A lower bound on the ²P° energy of I⁴⁶⁺ from three moments of the distance between electrons

In I⁴⁶⁺, N = 7 electrons move around a fixed nucleus of charge Z = 53. In atomic units their nonrelativistic Hamiltonian is H = Σ h_i + Σ 1/r_ij, with h = −½∇² − Z/r and the second sum over the 21 pairs. We bound E, the lowest energy with total spin S = 1/2, orbital angular momentum L = 1 and odd parity, in the continuum and not just in a basis set. H conserves those and the z components of S and L, so we fix them all. States and levels of H always mean those of this sector. Working is shown rounded, but the final bounds have been verified in interval arithmetic from the exact integrals. Bounds on E are rounded outwards, and the windows between them come from the printed numbers. Some other working uses unrounded values, so its last digits may not match, and a number printed as zero may only be small.

Shells and pairs
The levels of h are −Z²/2n², which is −1404.5 for the K shell (1s) and −351.125 for the L shell (2s and 2p). Call everything orthogonal to them external, or X. There h ≥ −Z²/18 = −156.1. The lowest occupation of the shells is K²L⁵, with a one-electron energy of −(13/8)Z² = −4564.625. It has two ²P° terms, from the configurations A = 1s² 2s² 2p³ and B = 1s² 2p⁵.

The mean of any function of r₁₂ in a pair state is a combination of the direct and exchange radial integrals F^k and G^k of its k-th Legendre component. For Z = 1 these are:
integral | r₁₂ | 1/r₁₂ | 1/r₁₂²
F⁰(1s,1s) | 35/16 | 5/8 | 2/3
F⁰(1s,2s) | 1007/162 | 17/81 | 0.09007
G⁰(1s,2s) | −896/19683 | 16/729 | 512/10935
F⁰(1s,2p) | 2549/486 | 59/243 | 0.08833
G¹(1s,2p) | −896/2187 | 112/2187 | 256/3645
F⁰(2s,2s) | 2167/256 | 77/512 | 4/105
F⁰(2s,2p) | 2001/256 | 83/512 | 17/420
G¹(2s,2p) | −837/256 | 45/512 | 3/56
F⁰(2p,2p) | 1815/256 | 93/512 | 11/210
F²(2p,2p) | −165/256 | 45/512 | 2/21

They scale as 1/Z, Z and Z². Here are the pair states at Z = 53, with the mean number of pairs that the ²P° terms have in each.
pair | number in A | number in B | integrals | ⟨r₁₂⟩ | ⟨1/r₁₂⟩ | ⟨1/r₁₂²⟩
1s² ¹S | 1 | 1 | F⁰ | 0.04127 | 33.12 | 1873
1s2s ¹S | 1 | 0 | F⁰ + G⁰ | 0.1164 | 12.29 | 384.5
1s2s ³S | 3 | 0 | F⁰ − G⁰ | 0.1181 | 9.960 | 121.5
1s2p ¹P° | 3/2 | 5/2 | F⁰ + (1/3)G¹ | 0.09638 | 13.77 | 313.9
1s2p ³P° | 9/2 | 15/2 | F⁰ − (1/3)G¹ | 0.1015 | 11.96 | 182.4
2s² ¹S | 1 | 0 | F⁰ | 0.1597 | 7.971 | 107.0
2s2p ¹P° | 3/2 | 0 | F⁰ + (1/3)G¹ | 0.1269 | 10.14 | 163.9
2s2p ³P° | 9/2 | 0 | F⁰ − (1/3)G¹ | 0.1680 | 7.039 | 63.54
2p² ¹S | 2/3 | 2/3 | F⁰ + (2/5)F² | 0.1289 | 11.49 | 254.1
2p² ³P | 3/2 | 6 | F⁰ − (1/5)F² | 0.1362 | 8.695 | 93.63
2p² ¹D | 5/6 | 10/3 | F⁰ + (1/25)F² | 0.1333 | 9.813 | 157.8
The pairs 2s² ¹S and 2p² ¹S have the same symmetry. The element between them, −G¹(2s,2p)/√3, is 0.03562 for r₁₂, −2.689 for 1/r₁₂ and −86.88 for 1/r₁₂². That is all that connects A and B, with a factor √6/3.

The upper bound
Summed over the pairs, the repulsion is 33.12 + 12.29 + 3·9.960 + (3/2)·13.77 + (9/2)·11.96 + 7.971 + (3/2)·10.14 + (9/2)·7.039 + (2/3)·11.49 + (3/2)·8.695 + (5/6)·9.813 = 233.5 in A, likewise 249.8 in B, and −2.2 between them. The lower eigenvalue of that matrix is 233.2, so the hydrogenic state has the energy −4331.4. With Z − q in place of Z in its orbitals, it has −(13/8)(Z² − q²) + 4.401(Z − q). That is least at q = 1.35, and gives E ≤ −4334.3. Hydrogenic orbitals with the separate charges 52.6 for 1s, 51.2 for 2s and 50.1 for 2p, made orthogonal in order of n, give E ≤ −4335.8 from A alone.

A first lower bound
Bazley's inequality says that 1/r₁₂ ≥ Π(Π r₁₂ Π)⁻¹Π for any projector Π on pair states. For each pair we may choose Π according to where the other electrons are, since that commutes with everything that acts on the pair. Take Π to project on the KK, KL or LL pair states, whichever makes the number of K electrons 2. The resulting Hamiltonian conserves the occupation of the shells. With two K electrons, each pair within the K and L shells keeps a repulsion of 1/⟨r₁₂⟩. The exception is 2s² ¹S with 2p² ¹S, whose 2 × 2 matrix has to be inverted. That gives them 6.672 and 8.267, with −1.844 between them. All other pairs keep nothing.

In K²L⁵ the repulsion kept is 24.23 + 8.589 + 3·8.464 + (3/2)·10.38 + (9/2)·9.849 + 6.672 + (3/2)·7.879 + (9/2)·5.951 + (2/3)·8.267 + (3/2)·7.342 + (5/6)·7.503 = 186.1 in A, likewise 198.6 in B, and −1.5 between them. The lower eigenvalue of that matrix is 186.0, which gives an energy of −4378.7. In K²L⁴X, the K and L electrons must have spin 0 or 1. Of such terms, 1s² 2s² 2p² with 1s² 2p⁴ ³P keeps the least repulsion, 24.23 + 8.589 + 3·8.464 + 10.38 + 3·9.849 + 6.672 + 7.879 + 3·5.951 + 7.342 = 137.9 in 1s² 2s² 2p², likewise 148.7 in 1s² 2p⁴, and −1.1 between them. The lower eigenvalue of that matrix is 137.8. In the same way, each other occupation that occurs in the sector has a floor under its energy.
occupation | one-electron energy ≥ | lowest term | repulsion kept | floor
K²L⁴X | −4369.6 | 1s² 2s² 2p² with 1s² 2p⁴ ³P | 137.8 | −4231.8
K²L³X² | −4174.5 | 1s² 2s² 2p with 1s² 2p³ ²P° | 97.5 | −4077.0
KL⁶ | −3511.2 | – | 0 | −3511.2
KL⁵X | −3316.2 | – | 0 | −3316.2
KL⁴X² | −3121.1 | – | 0 | −3121.1
L⁷ | −2457.9 | – | 0 | −2457.9
L⁶X | −2262.8 | – | 0 | −2262.8
L⁵X² | −2067.7 | – | 0 | −2067.7
Of the remaining occupations that symmetry doesn't rule out, K²L²X³ has the lowest floor, −3915.0.
Every floor is higher, so E ≥ −4378.7.

Spending the spare energy
The other occupations have energy to spare, and we can trade it for more repulsion in the lowest one. Write V = 1/r₁₂, W = Π(Π r₁₂ Π)⁻¹Π and Q = 1 − Π. Bazley's inequality loses Δ = ΠVΠ − W. For any operator Y, expanding (1 − r₁₂Y)†V(1 − r₁₂Y) ≥ 0 gives V ≥ Y + Y† − Y†r₁₂Y. With Y = (1 − τ)W + τVΠ, that is V ≥ ΠVΠ − (1 − τ)²Δ + τ(QVΠ + ΠVQ). The last term takes the pair out of Π, and we remove it by completing a square with any κ > 0:
V ≥ ΠVΠ − (1 − τ)²Δ − τ²σ²/κ − κQ, where σ² = ΠV²Π − (ΠVΠ)².
The best τ is Δκ/(Δκ + σ²), which recovers τΔ. In return, a pair that is outside Π now attracts with strength κ. We use this only where the other electrons' shells are those of K²L⁵ less a pair in Π, with its own κ and τ for KK, KL and LL pairs, and keep Bazley's inequality elsewhere.

For example, 1s2p ³P° has Δ = 11.96 − 1/0.1015 = 2.11 and σ² = 182.4 − 11.96² = 39.2. For small κ a class of pairs recovers about κΔ²/σ². Summed over the pairs:
pairs | Δ | σ² | Δ²/σ² in A
KK | 8.90 | 775 | 0.10
KL | 22.8 in A, 24.4 in B | 663 in A, 605 in B | 0.78
LL | 15.7 in A, 18.0 in B, −0.691 between | 346 in A, 390 in B, −28.2 between | 0.71

Each other occupation pays for every pair whose removal leaves the same shells as removing a pair from K²L⁵. Its spare energy, the height of its floor above −4378.7, has to cover both that payment and the gain in the bound.
occupation | spare energy | payment
K²L⁴X | 146.9 | 2κ_KL + 4κ_LL
K²L³X² | 301.6 | κ_LL
KL⁶ | 867.4 | 6κ_KK + 15κ_KL
KL⁵X | 1062 | κ_KK + 5κ_KL
KL⁴X² | 1258 | κ_KL
L⁷ | 1921 | 21κ_KK
L⁶X | 2116 | 6κ_KK
L⁵X² | 2311 | κ_KK

The occupation with the least to spare for each payment is K²L⁴X. A unit of its spare energy buys at first 0.78/2 = 0.39 from KL pairs or 0.71/4 = 0.18 from LL pairs. It pays nothing for KK pairs, so only the other occupations limit κ_KK. We optimize the prices in several forms, to two digits, and note which occupation has the least left over.
form | κ_KK | κ_KL | κ_LL | least left over | gain
all equal | 21 | 21 | 21 | K²L⁴X | 18.9
only KK pairs | 91 | 0 | 0 | L⁷ | 4.5
only KK and KL pairs | 36 | 42 | 0 | KL⁶ | 16.1
only KK and LL pairs | 90 | 0 | 33 | K²L⁴X | 13.9
all free | 68 | 29 | 16 | KL⁶ | 21.9

The proof
KK pairs: σ²/κ is 775/68 = 11.4, so take τ = 0.44 ≈ 8.90/(8.90 + 11.4). The loss is 0.56²·8.90 + 0.44²·11.4 = 5.00.
KL pairs: σ²/κ is 663/29 = 22.9, so take τ = 0.50 ≈ 22.8/(22.8 + 22.9). The loss is 0.50²·22.8 + 0.50²·22.9 = 11.4 in A, 11.3 in B.
LL pairs: σ²/κ is 346/16 = 21.6, so take τ = 0.42 ≈ 15.7/(15.7 + 21.6). The loss is 0.58²·15.7 + 0.42²·21.6 = 9.09 in A, 10.3 in B, −0.543 between.
So K²L⁵ keeps a repulsion of 208.0 in A, 223.2 in B and −1.7 between them, with the lower eigenvalue 207.8, for an energy of −4356.8. After paying, the lowest other floors are −3511.2 − 6·68 − 15·29 = −4354.2 for KL⁶, −4231.8 − 2·29 − 4·16 = −4353.8 for K²L⁴X and −4077.0 − 16 = −4093.0 for K²L³X².

Result
−4356.8 ≤ E ≤ −4335.8. The window of 21.0 is 9.0% of the hydrogenic state's repulsion, where Bazley's inequality alone left 42.9.